Ground state of a quantum graph with three independent loops and one Dirichlet end

The wires are AB, AC, AD, BC, BE, CD, DE, EO of length 1. On each, the Hamiltonian is −d²/dx². At an end marked O, ψ = 0. At the vertices A to E, ψ is continuous and its outgoing slopes add up to zero. Bound the lowest level λ₁.

Bounds are rounded outwards (lower ones down, upper ones up), and the tabulated energies are rounded up. Gaps come from the printed bounds.

The total length is 8, and cutting EO would isolate a part from O, so rearrangement onto an interval with one free end gives λ₁ ≥ π²/256 ≥ 0.0385.

The torsion function w solves −w″ = 1. Its vertex values, named after the vertices, obey Σ(own − neighbour's)/ℓ = Σℓ/2, summed over a vertex's wires, of lengths ℓ:

6A − 2B − 2C − 2D = 3
−2A + 6B − 2C − 2E = 3
−2A − 2B + 6C − 2D = 3
−2A − 2C + 6D − 2E = 3
−2B − 2D + 6E = 3

So (A, B, C, D, E) = (45, 42, 45, 42, 30)/4.

wire | ℓ | w, with x from the first end | maximum | ∫w | ∫w²
AB | 1 | 45/4 − x/4 − x²/2 | 45/4 at A | 263/24 | 120.1333
AC | 1 | 45/4 + x/2 − x²/2 | 91/8 at x = 1/2 | 34/3 | 128.4458
AD | 1 | 45/4 − x/4 − x²/2 | 45/4 at A | 263/24 | 120.1333
BC | 1 | 21/2 + 5x/4 − x²/2 | 45/4 at C | 263/24 | 120.1333
BE | 1 | 21/2 − 5x/2 − x²/2 | 21/2 at B | 109/12 | 83.2583
CD | 1 | 45/4 − x/4 − x²/2 | 45/4 at C | 263/24 | 120.1333
DE | 1 | 21/2 − 5x/2 − x²/2 | 21/2 at D | 109/12 | 83.2583
EO | 1 | 15/2 − 7x − x²/2 | 15/2 at E | 23/6 | 19.3833

For a positive function, the least value of −w″/w is a lower bound (Barta), so λ₁ ≥ 1/max w ≥ 0.08791. As a trial state, w gives λ₁ ≤ ∫w/∫w² ≈ 77.1667/794.879, at most 0.09708.

A bound on λ₂ comes from the trace of the Green function. Between vertices it is the inverse R of the conductance matrix, and 24R has the lower triangle

A: 45
B: 36 40
C: 39 36 45
D: 36 32 36 40
E: 24 24 24 24 24

Setting ψ = 0 at all vertices lowers no level, and reduces Σ1/λₙ by T = Σℓ(Rᵤᵤ + Rᵤᵥ + Rᵥᵥ)/3 = (121 + 129 + 121 + 121 + 88 + 121 + 88 + 24)/72 = 271/24. It leaves the lowest levels π² and π². So 1/λ₁ ≤ T + 1/π², or λ₁ ≥ 0.08777, and 1/λ₂ ≤ T + 2/π² − 1/0.09708, or λ₂ ≥ 0.837.

The energy of w is 77.1667/794.879 ≈ 0.09708, and its variance is 8/794.879 − 0.09708² ≈ 0.000640. Temple's bound is 0.09708 − 0.000640/(0.837 − 0.09708), so λ₁ ≥ 0.09621, above Barta's 0.08791. Each further step solves −v″ = w and replaces w by v. The table gives its energy and variance, and Temple's bound both with λ₂ ≥ 0.837 and with λ₂ ≥ 2.14, which an exact count of levels proves.

step | upper | variance | lower, with 0.837 | with 2.14 | smaller gap/upper | time so far
1 | 0.09708 | 0.000640 | 0.09621 | 0.09676 | 0.33% | <1 ms
2 | 0.09693237 | 5.3×10⁻⁷ | 0.09693165 | 0.09693211 | 0.00027% | 1 ms